The quantum defect of the 1s nf series around a charge 6 with an inner muon

In atomic units and in the continuum, with a fixed centre, H = p₁²/414 + p₂²/2 − 6/r₁ − 6/r₂ + 1/r₁₂. Write its levels with L = 3 and odd parity as −3726 + εₙ, for n = 4, 5, …, and bound εₙ.

Final and intermediate bounds are rounded outwards (lower ones down, upper ones up), with their coefficients rounded in the safe direction. Gaps come from the printed bounds.

1. Projection. Let P put particle 1 in e^(−1242r), at −3726. States orthogonal to P lie above −1863/2 − 18 = −1899/2 even without repulsion. As ⟨r₁²⟩ = 1/514188 ≤ 0.00140², Pr₁₂P ≤ √(r² + 0.00140²)P, with r = r₂. By Cauchy–Schwarz 1/r₁₂ ≥ P(Pr₁₂P)⁻¹P, so the εₙ lie above the f levels of V = −6/r + 1/√(r² + 0.00140²).

2. Tangents. With y = r/0.00140, the repulsion is 0.0014f(y)/r², where f = y²/√(1 + y²). Its slope y(y² + 2)/(1 + y²)^(3/2) rises until y = √2 and then stays above 1, so f lies above its tangents of slope at most 1, whose coefficients are rounded down here. Each gives a Coulomb potential with a 1/r² term, which is solved by lowering ℓ and n by some δ. The rows include the best of six tangents tried.
At y = 8/15, the line 0.836y − 0.196 gives V ≥ −5.164/r − 0.000275/r², δ = 3.5 − √(3.5² − 0.00055) ≤ 0.0000786 and ε₄ ≥ −5.164²/(2·3.9999214²) ≥ −0.8333733.
At y = 3/4, the line 0.984y − 0.288 gives V ≥ −5.016/r − 0.000404/r², δ = 3.5 − √(3.5² − 0.000808) ≤ 0.000116 and ε₄ ≥ −5.016²/(2·3.999884²) ≥ −0.7863037.
At y² = (√5 − 1)/2, the line y − 0.301 gives V ≥ −5/r − 0.000422/r², δ = 3.5 − √(3.5² − 0.000844) ≤ 0.000121 and ε₄ ≥ −5²/(2·3.999879²) ≥ −0.7812973.

3. Trial states. The cloud of e^(−1242r) has the potential 1/r − (1242 + 1/r)e^(−2484r) < 1/r. So outer orbitals of charge 5 give εₙ ≤ −25/(2n²), by min–max. In particular ε₄ ≤ −25/32 = −0.78125.

Result: −0.7812973 ≤ ε₄ ≤ −0.78125. Relative to the fully screened binding energy, 25/32, the gaps are 6.7% (slope 0.836), 0.65% (slope 0.984) and 0.0061% (slope 1). Higher up, with the best of these lines each time:
−0.500025 ≤ −5²/(2·4.999879²) ≤ ε₅ ≤ −1/2 = −0.5
−0.347237 ≤ −5²/(2·5.999879²) ≤ ε₆ ≤ −25/72 ≤ −0.347222
−0.1953185 ≤ −5²/(2·7.999879²) ≤ ε₈ ≤ −25/128 = −0.1953125
−0.03125038 ≤ −5²/(2·19.999879²) ≤ ε₂₀ ≤ −1/32 = −0.03125
Every member's quantum defect lies between 0 and 0.000121.

Second case. With a fixed centre, H = p₁²/414 + p₂²/2 − 8/r₁ − 8/r₂ + 1/r₁₂. Write its levels with L = 3 and odd parity as −6624 + εₙ, for n = 4, 5, …, and bound εₙ.

1. Projection. Let P put particle 1 in e^(−1656r), at −6624. States orthogonal to P lie above −1656 − 32 = −1688 even without repulsion. As ⟨r₁²⟩ = 1/914112 ≤ 0.00105², Pr₁₂P ≤ √(r² + 0.00105²)P, with r = r₂. By Cauchy–Schwarz 1/r₁₂ ≥ P(Pr₁₂P)⁻¹P, so the εₙ lie above the f levels of V = −8/r + 1/√(r² + 0.00105²).

2. Tangents. With y = r/0.00105, the repulsion is 0.00105f(y)/r², where f = y²/√(1 + y²).
At y = 8/15, the line 0.836y − 0.196 gives V ≥ −7.164/r − 0.000206/r², δ = 3.5 − √(3.5² − 0.000412) ≤ 0.0000589 and ε₄ ≥ −7.164²/(2·3.9999411²) ≥ −1.6038878.
At y = 3/4, the line 0.984y − 0.288 gives V ≥ −7.016/r − 0.000303/r², δ = 3.5 − √(3.5² − 0.000606) ≤ 0.0000866 and ε₄ ≥ −7.016²/(2·3.9999134²) ≥ −1.5383247.
At y² = (√5 − 1)/2, the line y − 0.301 gives V ≥ −7/r − 0.000317/r², δ = 3.5 − √(3.5² − 0.000634) ≤ 0.0000906 and ε₄ ≥ −7²/(2·3.9999094²) ≥ −1.5313194.

3. Trial states. The cloud of e^(−1656r) has the potential 1/r − (1656 + 1/r)e^(−3312r) < 1/r. So outer orbitals of charge 7 give εₙ ≤ −49/(2n²), by min–max. In particular ε₄ ≤ −49/32 = −1.53125.

Result: −1.5313194 ≤ ε₄ ≤ −1.53125. Relative to the fully screened binding energy, 49/32, the gaps are 4.7% (slope 0.836), 0.46% (slope 0.984) and 0.0045% (slope 1). Higher up, with the best of these lines each time:
−0.980036 ≤ −7²/(2·4.9999094²) ≤ ε₅ ≤ −49/50 = −0.98
−0.680577 ≤ −7²/(2·5.9999094²) ≤ ε₆ ≤ −49/72 ≤ −0.680555
−0.3828212 ≤ −7²/(2·7.9999094²) ≤ ε₈ ≤ −49/128 = −0.3828125
−0.06125056 ≤ −7²/(2·19.9999094²) ≤ ε₂₀ ≤ −49/800 = −0.06125
Every member's quantum defect lies between 0 and 0.0000906.

Third case. With a fixed centre, H = p₁²/414 + p₂²/2 − 12/r₁ − 12/r₂ + 1/r₁₂. Write its levels with L = 3 and odd parity as −14904 + εₙ, for n = 4, 5, …, and bound εₙ.

1. Projection. Let P put particle 1 in e^(−2484r), at −14904. States orthogonal to P lie above −3726 − 72 = −3798 even without repulsion. As ⟨r₁²⟩ = 1/2056752 ≤ 0.000698², Pr₁₂P ≤ √(r² + 0.000698²)P, with r = r₂. By Cauchy–Schwarz 1/r₁₂ ≥ P(Pr₁₂P)⁻¹P, so the εₙ lie above the f levels of V = −12/r + 1/√(r² + 0.000698²).

2. Tangents. With y = r/0.000698, the repulsion is 0.000698f(y)/r², where f = y²/√(1 + y²).
At y = 8/15, the line 0.836y − 0.196 gives V ≥ −11.164/r − 0.000137/r², δ = 3.5 − √(3.5² − 0.000274) ≤ 0.0000392 and ε₄ ≥ −11.164²/(2·3.9999608²) ≥ −3.894917.
At y = 3/4, the line 0.984y − 0.288 gives V ≥ −11.016/r − 0.000202/r², δ = 3.5 − √(3.5² − 0.000404) ≤ 0.0000578 and ε₄ ≥ −11.016²/(2·3.9999422²) ≥ −3.792368.
At y² = (√5 − 1)/2, the line y − 0.301 gives V ≥ −11/r − 0.000211/r², δ = 3.5 − √(3.5² − 0.000422) ≤ 0.0000603 and ε₄ ≥ −11²/(2·3.9999397²) ≥ −3.781365.

3. Trial states. The cloud of e^(−2484r) has the potential 1/r − (2484 + 1/r)e^(−4968r) < 1/r. So outer orbitals of charge 11 give εₙ ≤ −121/(2n²), by min–max. In particular ε₄ ≤ −121/32 = −3.78125.

Result: −3.781365 ≤ ε₄ ≤ −3.78125. Relative to the fully screened binding energy, 121/32, the gaps are 3.0% (slope 0.836), 0.29% (slope 0.984) and 0.0030% (slope 1). Higher up, with the best of these lines each time:
−2.420059 ≤ −11²/(2·4.9999397²) ≤ ε₅ ≤ −121/50 = −2.42
−1.680590 ≤ −11²/(2·5.9999397²) ≤ ε₆ ≤ −121/72 ≤ −1.680555
−0.945327 ≤ −11²/(2·7.9999397²) ≤ ε₈ ≤ −121/128 ≤ −0.945312
−0.15125092 ≤ −11²/(2·19.9999397²) ≤ ε₂₀ ≤ −121/800 = −0.15125
Every member's quantum defect lies between 0 and 0.0000603.